Intermediate Hamiltonians for the cubic soft-core Coulomb potential

In the continuum in three dimensions, H = −½∇² + V(r) in atomic units, with V(r) = −1/(r³ + 8000)^(1/3). Bound the lowest level E with ℓ = 0 and with ℓ = 1, by splitting off a solvable Coulomb Hamiltonian H₀ and projecting the rest on N functions. Errors, in brackets, are relative to the binding energy.

Bounds are rounded outwards (lower ones down, upper ones up), and the Sturmians' κ and Z in the safe direction. Errors come from the printed numbers.

Write H = H₀ + W with W > 0. By Cauchy–Schwarz, W ≥ Σ|i⟩(B⁻¹)ᵢⱼ⟨j| for any N functions, where Bᵢⱼ = ⟨i|1/W|j⟩. Bazley takes H₀'s lowest eigenstates, so the levels are bounded below by those of an N×N matrix, but capped at the first level of H₀ that is left out. Ritz's upper bound uses ⟨i|W|j⟩ in place of B⁻¹. Integrals and eigenvalues are enclosed in interval arithmetic, and errors are measured from the middle of a validated node count's interval. The tables give that matrix's lowest eigenvalue, the cap, and the resulting bounds.

For ℓ = 0, −0.0396931656 < E < −0.0396931655, and the next level is between −0.027049 and −0.027048. The base potential −1.05/r leaves W = 1.05/r − 1/(8000 + r³)^(1/3). H₀'s levels begin −0.55125, −441/3200 and −49/800, and its first two reduced radial functions are r e^(−21r/20) and (1 − 21r/40)r e^(−21r/40). In the first, ⟨1/W⟩ ≈ 1.50004, whose inverse 0.666649 replaces ⟨W⟩ ≈ 1.05251. For N = 2, with normalized functions, B ≈ [[1.50004, −0.665015], [−0.665015, 8.09735]] and B⁻¹ ≈ [[0.691839, 0.0568190], [0.0568190, 0.128164]].
N | matrix's lowest | cap | lower | Ritz | lower, next level
1 | 0.1154 | −441/3200 | −0.1379 (247%) | 0.502 (1360%) | −0.138 (410%)
2 | −0.02872 | −49/800 | −0.0613 (54%) | −0.0149 (62%) | −0.0613 (127%)
3 | −0.040307 | −441/12800 | −0.04031 (1.6%) | −0.0383 (3.5%) | −0.0345 (28%)
4 | −0.039923 | −0.02205 | −0.03993 (0.60%) | −0.03956 (0.34%) | −0.02798 (3.4%)
6 | −0.039852 | −9/800 | −0.03986 (0.42%) | −0.039607 (0.22%) | −0.02738 (1.2%)
The cap sets the lower bound on E at N = 1 and 2.

The deeper base −1.9/r, tuned for N = 6, has the levels −1.805, −0.45125 and −361/1800. In its lowest state, ⟨1/W⟩ ≈ 0.427436, whose inverse 2.33953 replaces ⟨W⟩ ≈ 3.56000. For N = 2, with normalized functions, B ≈ [[0.4274364, −0.1670397], [−0.1670397, 1.842304]] and B⁻¹ ≈ [[2.42547, 0.219915], [0.219915, 0.562738]].
N | matrix's lowest | cap | lower | Ritz | lower, next level
1 | 0.5345 | −0.45125 | −0.452 (1040%) | 1.76 (4530%) | −0.452 (1570%)
2 | 0.02963 | −361/1800 | −0.201 (406%) | 0.064 (261%) | −0.201 (643%)
3 | −0.02771 | −361/3200 | −0.1129 (184%) | −0.0216 (46%) | −0.1129 (317%)
4 | −0.03854 | −0.0722 | −0.0722 (82%) | −0.0373 (6.0%) | −0.0722 (167%)
6 | −0.0397562 | −361/9800 | −0.039757 (0.16%) | −0.039652 (0.10%) | −0.0369 (36%)
The cap sets the lower bound on E at N = 1, 2, 3 and 4.

Bound Coulomb states are not complete, but the Sturmians Sₙ, which are r e^(−κr) times Laguerre polynomials orthonormal in the weight 1/r, are. With a base −Z/r, they make H₀ + ½κ² diagonal, with entries κ(n + 1) − Z for n = 0, 1, …. Projecting W on Sₙ/r then proves E ≥ −½κ² if that diagonal plus B⁻¹ is positive, and no omitted entry is negative. Any Z ≥ 1 keeps W positive, and Z is taken about as large as the omitted entries allow. The Ritz column uses its own κ, at which −½κ² is its result. For N = 1, κ = 0.525 and Z = 1.05 give the entries −0.525 and 0, and B⁻¹ ≈ 0.949699 lifts the first to 0.42. For N = 2, κ = 0.35 and Z = 1.05 give the entries −0.7, −0.35 and 0. Then B ≈ [[1.117174, −0.1486457], [−0.1486457, 1.384047]], and the sum [[0.208092, 0.0975285], [0.0975285, 0.382993]] has determinant 0.070.
N | κ | Z | lower | Sturmian Ritz | time
1 | 0.525 | 1.05 | −0.1379 (247%) | −0.0242 (39%) | 0.1 s
2 | 0.35 | 1.05 | −0.0613 (54%) | −0.0356 (10%) | 0.3 s
3 | 0.281802 | 1.12 | −0.039707 (0.035%) | −0.03917 (1.3%) | 0.5 s
4 | 0.2817582 | 1.4 | −0.03969385 (0.0017%) | −0.0396856 (0.019%) | 0.7 s
6 | 0.281755818 | 1.97 | −0.0396931705 (0.000012%) | −0.039693123 (0.00011%) | 1.2 s
From below, three Sturmians beat the best result with six bound states.

For ℓ = 1, −0.032720952 < E < −0.032720951, and the next level is between −0.0222053 and −0.0222052. With the base −1.05/r, H₀'s levels begin −441/3200, −49/800 and −441/12800, and its first two reduced radial functions are r²e^(−21r/40) and (1 − 7r/40)r²e^(−7r/20). In the first, ⟨1/W⟩ ≈ 6.34049, whose inverse 0.157717 replaces ⟨W⟩ ≈ 0.225986. For N = 2, with normalized functions, B ≈ [[6.34049, −3.72597], [−3.72597, 29.7218]] and B⁻¹ ≈ [[0.170259, 0.0213440], [0.0213440, 0.0363210]].
N | matrix's lowest | cap | lower | Ritz | lower, next level
1 | 0.01990 | −49/800 | −0.0613 (87%) | 0.089 (372%) | −0.0613 (176%)
2 | −0.031998 | −441/12800 | −0.0345 (5.4%) | −0.0249 (24%) | −0.0345 (55%)
3 | −0.03272411 | −0.02205 | −0.0327242 (0.0099%) | −0.0327189 (0.0063%) | −0.02255 (1.6%)
4 | −0.03272398 | −49/3200 | −0.0327240 (0.0093%) | −0.0327189 (0.0063%) | −0.02234 (0.61%)
6 | −0.03272388 | −441/51200 | −0.0327239 (0.0090%) | −0.0327191 (0.0057%) | −0.022266 (0.27%)
The cap sets the lower bound on E at N = 1 and 2.

The deeper base −2/r, tuned for N = 6, has the levels −0.5, −2/9 and −1/8. In its lowest state, ⟨1/W⟩ ≈ 1.352561, whose inverse 0.739338 replaces ⟨W⟩ ≈ 0.950054. For N = 2, with normalized functions, B ≈ [[1.35256, −0.535659], [−0.535659, 3.80603]] and B⁻¹ ≈ [[0.782980, 0.110196], [0.110196, 0.278250]].
N | matrix's lowest | cap | lower | Ritz | lower, next level
1 | 0.2393 | −2/9 | −0.223 (582%) | 0.451 (1480%) | −0.223 (904%)
2 | 0.01133 | −1/8 | −0.1250 (282%) | 0.0295 (190%) | −0.125 (463%)
3 | −0.02544 | −0.08 | −0.0800 (144%) | −0.0215 (34%) | −0.0800 (260%)
4 | −0.032250 | −1/18 | −0.0556 (70%) | −0.03176 (2.9%) | −0.0556 (150%)
6 | −0.032721207 | −1/32 | −0.03272121 (0.00079%) | −0.03272048 (0.0014%) | −0.0313 (41%)
The cap sets the lower bound on E at N = 1, 2, 3 and 4.

With Sturmians, the entries are κ(n + 2) − Z. For N = 1, κ = 0.35 and Z = 1.05 give the entries −0.35 and 0, and B⁻¹ ≈ 0.742790 lifts the first to 0.39. For N = 2, κ = 0.2625 and Z = 1.05 give the entries −0.525, −0.2625 and 0. Then B ≈ [[1.56967, −0.507769], [−0.507769, 2.33115]], and the sum [[0.160369, 0.149286], [0.149286, 0.198990]] has determinant 0.0096.
N | κ | Z | lower | Sturmian Ritz | time
1 | 0.35 | 1.05 | −0.0613 (87%) | −0.0231 (29%) | 0.1 s
2 | 0.2625 | 1.05 | −0.0345 (5.4%) | −0.0308 (5.9%) | 0.4 s
3 | 0.25583 | 1.27 | −0.0327245 (0.011%) | −0.032632 (0.27%) | 0.5 s
4 | 0.25581656 | 1.53 | −0.03272106 (0.00033%) | −0.0327170 (0.012%) | 0.7 s
From below, four Sturmians beat the best result with six bound states.